Three bosons in a box with a barrier, in one dimension

Three bosons (ħ = m = 1) move in the continuum between hard walls at x = ±4, in the potential v(x) = χ[−0.25, 0.25], where χ is 1 on its interval and 0 elsewhere. They have the Gaussian repulsion w(r) = exp(−4r²). E is the lowest level, and E′ the second level.

Bounds, including those on one-particle levels and Onsager's cost, are rounded outwards (lower ones down, upper ones up). Tabulated gaps come from the printed numbers.

The lowest one-particle levels are:
orbital | free wavenumber | energy to first order in v | certified at least
1 | (1/8)π | 0.077 + 0.125 | 0.168
2 | (1/4)π | 0.308 + 0.002 | 0.309
3 | (3/8)π | 0.694 + 0.121 | 0.813
4 | (1/2)π | 1.234 + 0.006 | 1.239
Dropping w gives E ≥ 3 × 0.168 = 0.504.

Onsager: w is positive definite, so the three particles with countercharges 0.4, 0.4 and 0.4 at −2, 0 and 2 have energy ≥ 0, self-terms included. In place of their repulsion, v gains 0.4w(|x + 2|) + 0.4w(|x|) + 0.4w(|x − 2|), at a cost of ½(3 + 0.4² + 0.4² + 0.4²)w(0) + 0.32w(2) + 0.16w(4) ≤ 1.741. The new levels give E ≥ 3 × 0.333 − 1.741 = −0.742, worse than dropping w.

A preliminary trial state gives E ≤ 0.81. Bazley's inequality w ≥ P[P(w + c)⁻¹P]⁻¹P − c holds for any projection P and shift c > 0. If P keeps the orbital products with energy under the cutoff 0.81 + 3c, all others stay at or above 0.81, and a finite matrix gives the bound. Projected singly, the pairs in the orbitals (1,1,1), even or odd under exchange, would trade means for harmonic means:
pair | number | ⟨w⟩ | 1/⟨1/(w + 0.02)⟩ − 0.02
(1,1) even | 3 | 0.143 | 0.008
First order is about 0.504 + 3 × 0.143 ≈ 0.933. The cutoff 0.87 keeps three states and gives 0.542. The best trial state's main configurations in the first eight orbitals have these uncertified weights.
orbitals | energy | in that matrix's lowest state | in the best trial state
(1,1,1) | 3 × 0.168 = 0.504 | 0.9953 | 0.8591
(1,2,2) | 0.168 + 2 × 0.309 = 0.786 | 0.0047 | 0.1115
(1,1,3) | 2 × 0.168 + 0.813 = 1.149 | left out | 0.0112
(1,3,3) | 0.168 + 2 × 0.813 = 1.794 | left out | 0.0070
(1,4,4) | 0.168 + 2 × 1.239 = 2.646 | left out | 0.0026
(2,3,4) | 0.309 + 0.813 + 1.239 = 2.361 | left out | 0.0017
(2,2,3) | 2 × 0.309 + 0.813 = 1.431 | left out | 0.0016
all others | – | under 0.0005 | 0.0053

Rayleigh–Ritz gives upper bounds, and gaps are relative to w's effect, 0.297.
c | cutoff | states | lower | upper | gap | time
0.02 | 0.87 | 3 | 0.54 | 0.86 | 108% | 20 ms
0.3 | 1.71 | 8 | 0.67 | 0.84 | 57% | 20 ms
0.7 | 2.91 | 21 | 0.751 | 0.814 | 21% | 20 ms
1.5 | 5.31 | 52 | 0.783 | 0.807 | 8.1% | 20 ms
3 | 9.81 | 130 | 0.7967 | 0.8028 | 2.1% | 30 ms
7 | 21.81 | 430 | 0.80092 | 0.80135 | 0.14% | 90 ms
15 | 45.81 | 1300 | 0.801211 | 0.801239 | 0.0094% | 1.0 s
So 0.801211 ≤ E ≤ 0.801239. Even without w, the enclosures of the orbital energies would leave a gap of 2.7×10⁻⁵. The trial state has ⟨Σw⟩ ≈ 0.221 and largest natural occupations 2.734, 0.231, 0.023, 0.008.

The same method encloses the other states.
state | bound without w | main orbitals and weight | lower | upper | minus E
second level | 0.645 | (1,1,2), 65% | 1.074347 | 1.074371 | [0.273108, 0.273160]
third level | 0.786 | (1,2,2), 71% | 1.365058 | 1.365092 | [0.563819, 0.563881]

Other repulsions give:
w | E | E′ − E
0.1 exp(−4r²) | [0.54574, 0.54579] | [0.16389, 0.16398]
0.25 exp(−4r²) | [0.59947, 0.59956] | [0.19335, 0.19353]
0.5 exp(−4r²) | [0.67631, 0.67649] | [0.22979, 0.23018]
1.5 exp(−4r²) | [0.90051, 0.90115] | [0.30033, 0.30171]